Cutting an 11-site piece of the triangular lattice into fragments: lower bounds in the Hubbard model

The sites, with one orbital each, lie on a triangular grid:

 1   2   3   4
   5       6   7   8
     9  10      11

The 15 nearest-neighbour bonds are 1–2–3–4, 6–7–8, 9–10, 1–5, 2–5, 3–6, 4–6, 4–7, 5–9, 6–10, 7–11 and 8–11. The Hamiltonian is H = −Σ tᵢⱼhᵢⱼ + U Σ nᵢ↑nᵢ↓, where hᵢⱼ = Σσ (c†ᵢσ cⱼσ + h.c.) hops along a bond. The hopping tᵢⱼ is 0.5 on 9–10, and 1 on the other bonds, with U = 8.

We bound E₀, the lowest energy of this finite lattice model with nine electrons, using interacting pieces of at most five sites.

Bounds are rounded outwards (lower ones down, upper ones up, after a tiny safety margin that can shift even round values). Gaps and percentages come from the printed numbers.

From above, the best determinant found gives −6.005 and a Lanczos vector of spin 1/2 over 152,460 determinants gives E₀ ≤ −8.208, with a hopping energy of −10.7. For a lower bound, put xᵢ = nᵢ − 1 and qᵢ = xᵢ²/2. Since Σxᵢ = −2, the on-site terms equal 8Σqᵢ − 8, and any multiple μ(Σxᵢ + 2) can be subtracted. If H is cut into pieces, E₀ is at least the sum of their lowest eigenvalues, each taken over all electron numbers N and spins S (Anderson's bound).

Start with the bonds. Each term is shared equally among those of the 15 pieces that contain it. Here μ = −3.6, which leaves a constant of −0.8. Like pieces share a row.

piece | how many | N, S | energy ≥
−h₁₂ + 4q₁ + (8/3)q₂ + 1.8x₁ + 1.2x₂ | 3 | 2, 0 | −0.953
−h₂₃ + (8/3)(q₂ + q₃) + 1.2(x₂ + x₃) | 3 | 2, 0 | −1.071
−h₃₆ + (8/3)q₃ + 2q₆ + 1.2x₃ + 0.9x₆ | 3 | 2, 0 | −1.156
−h₆₇ + 2(q₆ + q₇) + 0.9(x₆ + x₇) | 1 | 2, 0 | −1.237
−h₆,₁₀ + 2q₆ + 4q₁₀ + 0.9x₆ + 1.8x₁₀ | 3 | 2, 0 | −1.042
−h₈,₁₁ + 4(q₈ + q₁₁) + 1.8(x₈ + x₁₁) | 1 | 2, 0 | −0.829
−0.5h₉,₁₀ + 4(q₉ + q₁₀) + 1.8(x₉ + x₁₀) | 1 | 1, 1/2 | −0.301

So E₀ ≥ −0.8 − 3×0.953 − 3×1.071 − 3×1.156 − 1.237 − 3×1.042 − 0.829 − 0.301 = −15.833. The pieces' ground states disagree: ⟨q₉⟩ is 0.094 in {5, 9} but 0.250 in {9, 10} (the symmetry-averaged trial state has 0.046). Moving a little of a term to the piece where it contributes the higher energy raises the sum.

The next table tunes the shares, then adds a free-electron piece that spans the whole graph (its minimum is −Σ|one-electron levels|), and then lets overlapping pieces trade terms Sᵢ·Sⱼ, xᵢxⱼ and longer hops that cancel in the sum. Each entry has its own tuned μ. A piece that lies inside a larger one is dropped.

pieces | how many | sites in each | equal | tuned | free piece | trades | gap/hopping energy | seconds
bonds | 15 | 2 | −15.54 | −15.13 | −12.42 | −12.42 | 39% | 1.1
stars (a site and its neighbours) | 7 | 3–5 | −10.36 | −9.09 | −9.09 | −9.03 | 7.7% | 2.7
connected triples | 21 | 3 | −12.63 | −10.95 | −10.73 | −10.34 | 20% | 4.5
connected sets of four | 31 | 4 | −11.87 | −9.34 | −9.34 | −9.19 | 9.2% | 21

For the stars, the three steps remove 59%, 0% and 3% of the equal shares' gap.

Here is a whole certificate on the stars, with the shares from the column “tuned” rounded. Here μ = −2.2, which leaves a constant of −3.6. Two pieces are left with no terms. A piece's slack is its mean in the trial state less its bound.

piece | copies | N, S | energy ≥ | slack
−0.75h₁₂ − 0.35h₁₅ − h₂₃ − 0.65h₂₅ + 4.1q₁ + 6.9q₂ + 2.9q₃ + 2.2q₅ + x₁ + x₃ + 2.05x₂ + 0.35x₅ | 1 | 4, 0 | −1.098 | 0.192
−0.25h₁₂ − 0.65(h₁₅ + h₅₉) − 0.35h₂₅ + 3.9q₁ + 1.1q₂ + 4.9q₅ + 3q₉ + 1.2x₁ + 0.15x₂ + 1.5x₅ + 0.75x₉ | 1 | 3, 1/2 | −0.698 | 0.070
−(h₃₄ + h₃₆ + h₆,₁₀) − 1.05h₄₆ − 0.65h₄₇ − 0.75h₆₇ + 5.1q₃ + 7.8q₄ + 7.95q₆ + 1.55q₇ + 4.15q₁₀ + 1.2x₃ + 2.05x₄ + 2.1x₆ + 0.5x₇ + 0.7x₁₀ | 1 | 4, 0 | −2.063 | 0.393
0.05h₄₆ − 0.35h₄₇ − 0.25h₆₇ − (h₇₈ + h₇,₁₁ + h₈,₁₁) + 0.2q₄ + 0.05q₆ + 6.45q₇ + 8(q₈ + q₁₁) + 0.15x₄ + 0.1x₆ + 1.7x₇ + 2.2(x₈ + x₁₁) | 1 | 3, 1/2 | −1.340 | 0.109
−0.35h₅₉ − 0.5h₉,₁₀ + 0.9q₅ + 5q₉ + 3.85q₁₀ + 0.35x₅ + 1.45x₉ + 1.5x₁₀ | 1 | 3, 1/2 | −0.305 | 0.132

So E₀ ≥ −3.6 − 1.098 − 0.698 − 2.063 − 1.340 − 0.305 = −9.104. The slacks add up to 0.896, which is this certificate's gap, and 44% of that lies in the piece on {3, 4, 6, 7, 10}. The best entry in the table of all the cuts gives −9.03 ≤ E₀ ≤ −8.208.